Casimir bounds for a Heisenberg magnet on a graph of eight sites and nine bonds

Site i has spin sᵢ and spin vector Sᵢ (ħ = 1). Enclose the lowest eigenvalue E₀ of
  (a) H = S₁·S₂ + S₁·S₃ + 2S₂·S₄ + S₃·S₅ + 2S₄·S₅ + 2S₄·S₆ + 2S₄·S₇ + 2S₆·S₈ + 2S₇·S₈, with all spins 1/2
  (b) H = 3S₁·S₂ + 3S₁·S₃ + 2S₂·S₄ + 3S₃·S₅ + 2S₄·S₅ + S₄·S₆ + S₄·S₇ + 3S₆·S₈ + 3S₇·S₈, with spin 1/2 on sites 1, 3, 4 and 8; 1 on sites 2, 5, 6 and 7
  (c) H = S₁·S₂ + 2S₁·S₃ + 2S₂·S₄ + S₃·S₅ + 2S₄·S₅ + S₄·S₆ + S₄·S₇ + 3S₆·S₈ + 3S₇·S₈, with all spins 1/2

Bounds are rounded outwards (lower ones down, upper ones up). Percentages come from the rounded numbers as printed.

(a) Giving each term its own lowest eigenvalue, E₀ ≥ −45/4. Larger blocks can do better, and the addition of angular momenta solves some of them.

If the spins of two groups of sites add up to p ≥ q, the scalar product of their spin vectors is at least −q(p + 1). Allowing stars (a site with some of its neighbours), write H as the sum of the left sides in
  S₁·S₂ ≥ −(1/2)·(3/2) = −3/4
  S₃·(S₁ + S₅) ≥ −(1/2)·2 = −1
  2S₄·(S₂ + S₅ + S₆ + S₇) ≥ −2·(1/2)·3 = −3
  2S₈·(S₆ + S₇) ≥ −2·(1/2)·2 = −2
So E₀ ≥ −27/4 = −6.75. Allowing bipartite blocks (two groups with every bond between them) gains nothing.

For an upper bound, take 3a + 3b + c − d, where a = (1,2)(3,5)(4,6)(7,8), b = (1,2)(3,5)(4,7)(6,8), c = (1,4)(2,3)(5,6)(7,8), d = (1,5)(2,7)(3,4)(6,8) are products of singlets (↑↓ − ↓↑)/√2. Between two of them, Sᵢ·Sⱼ is −3/4 or 3/4 times the overlap if their bonds link i to j in an odd or even number of steps, and otherwise 0. So
  ⟨a|H|a⟩ = (3/4)(−1 − 1 − 2 − 2) = −9/2
  ⟨a|b⟩ = 1/2, ⟨a|H|b⟩ = (3/8)(−1 − 1 − 2 − 2 − 2 − 2) = −15/4
  ⟨a|c⟩ = −1/4, ⟨a|H|c⟩ = (−3/16)(−1 + 1 + 2 − 1 + 2 − 2 − 2) = 3/16
  ⟨a|d⟩ = 1/8, ⟨a|H|d⟩ = (3/32)(−1 + 1 + 2 − 1 + 2 − 2 − 2 − 2 − 2) = −15/32
  ⟨b|H|b⟩ = (3/4)(−1 − 1 − 2 − 2) = −9/2
  ⟨b|c⟩ = −1/8, ⟨b|H|c⟩ = (−3/32)(−1 + 1 + 2 − 1 + 2 − 2 − 2 − 2 − 2) = 15/32
  ⟨b|d⟩ = 1/4, ⟨b|H|d⟩ = (3/16)(−1 + 1 + 2 − 1 + 2 − 2 − 2) = −3/16
  ⟨c|H|c⟩ = (3/4)(−2) = −3/2
  ⟨c|d⟩ = −1/8, ⟨c|H|d⟩ = (−3/32)(−1 + 1 + 2 − 1 + 2 − 2 − 2 − 2 − 2) = 15/32
  ⟨d|H|d⟩ = (3/4)(−2) = −3/2
and ⟨H⟩ = [9·(−9/2) + 18·(−15/4) + 6·(3/16) − 6·(−15/32) + 9·(−9/2) + 6·(15/32) − 6·(−3/16) − 3/2 − 2·(15/32) − 3/2]/[9 + 18·(1/2) + 6·(−1/4) − 6·(1/8) + 9 + 6·(−1/8) − 6·(1/4) + 1 − 2·(−1/8) + 1] = −257/44 ≤ −5.8409.

Hence −6.75 ≤ E₀ ≤ −5.8409, a gap of 16% of the trial energy's depth below the spectrum's mean (at 0). Numerically (uncertified) E₀ ≈ −5.9792, so the lower bound has 85% of the slack.

(b) Term by term, E₀ ≥ −81/4.

Allowing stars, write H as the sum of the left sides in
  3S₁·S₂ ≥ −3·(1/2)·2 = −3
  3S₃·(S₁ + S₅) ≥ −3·(1/2)·(5/2) = −15/4
  S₄·(S₂ + S₅) ≥ −(1/2)·3 = −3/2
  S₄·(S₂ + S₅ + S₆ + S₇) ≥ −(1/2)·5 = −5/2
  3S₈·(S₆ + S₇) ≥ −3·(1/2)·3 = −9/2
The shared terms add up: 1 + 1 = 2 for S₂·S₄, S₄·S₅. So E₀ ≥ −61/4 = −15.25. Allowing bipartite blocks gains nothing.

For an upper bound, take the state with
  S₂ and S₁ coupled to spin 1/2 up, with scalar product −1 and ⟨S₁ᶻ⟩ = −1/6, ⟨S₂ᶻ⟩ = 2/3
  S₅ and S₃ coupled to spin 1/2 up, with scalar product −1 and ⟨S₃ᶻ⟩ = −1/6, ⟨S₅ᶻ⟩ = 2/3
  S₆ + S₇ (spin 2) and S₈ coupled to spin 3/2 up, with scalar product −3/2 and ⟨S₆ᶻ⟩ = ⟨S₇ᶻ⟩ = 9/10, ⟨S₈ᶻ⟩ = −3/10
  S₄ᶻ = −1/2
In a group of sites at its largest spin p, Sᵢ acts as sᵢ/p times the group's spin, and an inner bond gives sᵢsⱼ. The moments follow from a rule: if spins p and q are coupled to total spin S with Sᶻ = S, the first has the mean z component [S(S+1) + p(p+1) − q(q+1)]/(2S + 2). A bond between separate factors of the state gives ⟨Sᵢᶻ⟩⟨Sⱼᶻ⟩. This gives ⟨H⟩ = 3·(−1) + 3·(−1/6)·(−1/6) + 2·(2/3)·(−1/2) + 3·(−1) + 2·(−1/2)·(2/3) + (−1/2)·(9/10) + (−1/2)·(9/10) + 3·(−3/4) + 3·(−3/4) = −12.65.

Hence −15.25 ≤ E₀ ≤ −12.65, a gap of 21% of the trial energy's depth below the spectrum's mean (at 0). Numerically E₀ ≈ −13.8799, so the lower bound has 53% of the slack.

(c) Term by term, E₀ ≥ −12.

Allowing stars, write H as the sum of the left sides in
  S₁·(S₂ + S₃) ≥ −1
  S₃·(S₁ + S₅) ≥ −1
  S₄·(S₂ + S₅) ≥ −1
  S₄·(S₂ + S₅ + S₆ + S₇) ≥ −3/2
  3S₈·(S₆ + S₇) ≥ −3
Here 1 + 1 = 2 for S₁·S₃, S₂·S₄, S₄·S₅. So E₀ ≥ −15/2 = −7.5. Allowing bipartite blocks gains nothing.

For an upper bound, take the state with
  S₄ and S₂ + S₅ (spin 1) coupled to spin 1/2 up, with scalar product −1 and ⟨S₂ᶻ⟩ = ⟨S₅ᶻ⟩ = 1/3, ⟨S₄ᶻ⟩ = −1/6
  S₈ and S₆ + S₇ (spin 1) coupled to spin 1/2 up, with scalar product −1 and ⟨S₆ᶻ⟩ = ⟨S₇ᶻ⟩ = 1/3, ⟨S₈ᶻ⟩ = −1/6
  the singlet S₁·S₃ = −3/4
This gives ⟨H⟩ = 2·(−3/4) + 2·(−1/2) + 2·(−1/2) + (−1/6)·(1/3) + (−1/6)·(1/3) + 3·(−1/2) + 3·(−1/2) = −119/18 ≤ −6.6111.

Hence −7.5 ≤ E₀ ≤ −6.6111, a gap of 13% of the trial energy's depth below the spectrum's mean (at 0). Numerically E₀ ≈ −6.8388, so the lower bound has 74% of the slack.